A particle on a graph of six sites and ten bonds with three leads

A particle hops with amplitude −1 along the bonds 1–2, 1–3, 2–3, 2–4, 2–5, 3–4, 3–5, 4–5, 4–6, 5–6, and along semi-infinite chains: one at site 1, one at site 2 and one at site 6. The graph's sites have energies ε, and the chains' sites 0. Is the bottom of the spectrum, E₀, a bound state below the band edge −2?
  (a) ε = (0, 0, 1, 0, 0, 2)
  (b) ε = (1, 0, 1, 1, 0, 3)
  (c) ε = (0, 0, 1, 0, 0, 0)
  (d) ε = (−1, 0, −1, 0, 0, 0)

Bounds are rounded outwards (lower ones down, upper ones up). Percentages come from the rounded numbers as printed.

(a) No hopping is positive, so for any positive ψ, H minus the ratios Hψ/ψ is a sum of squares. The least ratio is therefore a lower bound, even if ψ is not normalizable. Let ψ change by a factor x with each step out along a chain, where the ratio is then −x − 1/x. With x = 1/3 and ψ = (17, 29, 22, 25, 25, 10), Hψ on the graph is
  −29 − 22 − 17/3 = −170/3, −17 − 22 − 25 − 25 − 29/3 = −296/3, 22 − 17 − 29 − 25 − 25 = −74, −29 − 22 − 25 − 10 = −86, −29 − 22 − 25 − 10 = −86, 20 − 25 − 25 − 10/3 = −100/3
The least ratio is −86/25 there and −10/3 outside, so E₀ ≥ −3.44.

For an upper bound, take x = 1/3 and ψ = (5, 9, 7, 8, 8, 3). A chain at site i has the amplitudes ψᵢx, ψᵢx², …, which add ψᵢ²x²/(1 − x²) to the squared norm and −2ψᵢ²x/(1 − x²) to the energy. Over the chains Σψᵢ² = 115, so ⟨H⟩ = [−2(45 + 35 + 63 + 72 + 72 + 56 + 56 + 64 + 24 + 24) + 49 + 18 − 115·(3/4)]/[292 + 115·(1/8)] = −8330/2451 ≤ −3.3986. As that is below −2, the particle binds.

Hence −3.44 ≤ E₀ ≤ −3.3986, a gap of 3.0% of the trial state's binding energy (3.3986 − 2 = 1.3986). Numerically (uncertified) E₀ ≈ −3.3999, so the lower bound has 97% of the slack.

(b) With x = 3/8 and ψ = (14, 30, 22, 21, 26, 9), Hψ is
  14 − 30 − 22 − 21/4 = −173/4, −14 − 22 − 21 − 26 − 45/4 = −377/4, 22 − 14 − 30 − 21 − 26 = −69, 21 − 30 − 22 − 26 − 9 = −66, −30 − 22 − 21 − 9 = −82, 27 − 21 − 26 − 27/8 = −187/8
The least ratio is −41/13 there and −73/24 outside, so E₀ ≥ −41/13 ≥ −3.1539.

For an upper bound, take x = 1/3 and ψ = (3, 7, 5, 5, 6, 2). Over the chains Σψᵢ² = 62, so ⟨H⟩ = [−2(21 + 15 + 35 + 35 + 42 + 25 + 30 + 30 + 10 + 12) + 9 + 25 + 25 + 12 − 62·(3/4)]/[148 + 62·(1/8)] = −1942/623 ≤ −3.1171. As that is below −2, the particle binds.

Hence −3.1539 ≤ E₀ ≤ −3.1171, a gap of 3.3% of the trial state's binding energy (3.1171 − 2 = 1.1171). Numerically E₀ ≈ −3.1206, so the lower bound has 90% of the slack.

(c) With x = 1/3 and ψ = (16, 29, 22, 27, 27, 17), Hψ is
  −29 − 22 − 16/3 = −169/3, −16 − 22 − 27 − 27 − 29/3 = −305/3, 22 − 16 − 29 − 27 − 27 = −77, −29 − 22 − 27 − 17 = −95, −29 − 22 − 27 − 17 = −95, −27 − 27 − 17/3 = −179/3
The least ratio is −169/48 there and −10/3 outside, so E₀ ≥ −169/48 ≥ −3.5209.

For an upper bound, take x = 1/3 and ψ = (3, 5, 4, 5, 5, 3). Over the chains Σψᵢ² = 43, so ⟨H⟩ = [−2(15 + 12 + 20 + 25 + 25 + 20 + 20 + 25 + 15 + 15) + 16 − 43·(3/4)]/[109 + 43·(1/8)] = −3202/915 ≤ −3.4994. As that is below −2, the particle binds.

Hence −3.5209 ≤ E₀ ≤ −3.4994, a gap of 1.4% of the trial state's binding energy (3.4994 − 2 = 1.4994). Numerically E₀ ≈ −3.5038, so the lower bound has 80% of the slack.

(d) With x = 2/7 and ψ = (20, 25, 30, 22, 22, 12), Hψ is
  −20 − 25 − 30 − 40/7 = −565/7, −20 − 30 − 22 − 22 − 50/7 = −708/7, −30 − 20 − 25 − 22 − 22 = −119, −25 − 30 − 22 − 12 = −89, −25 − 30 − 22 − 12 = −89, −22 − 22 − 24/7 = −332/7
The least ratio is −708/175 there and −53/14 outside, so E₀ ≥ −708/175 ≥ −4.0458.

For an upper bound, take x = 1/4 and ψ = (6, 8, 9, 7, 7, 4). Over the chains Σψᵢ² = 116, so ⟨H⟩ = [−2(48 + 54 + 72 + 56 + 56 + 63 + 63 + 49 + 28 + 28) − 36 − 81 − 116·(8/15)]/[295 + 116·(1/15)] ≤ −4.0063. As that is below −2, the particle binds.

Hence −4.0458 ≤ E₀ ≤ −4.0063, a gap of 2.0% of the trial state's binding energy (4.0063 − 2 = 2.0063). Numerically E₀ ≈ −4.0096, so the lower bound has 92% of the slack.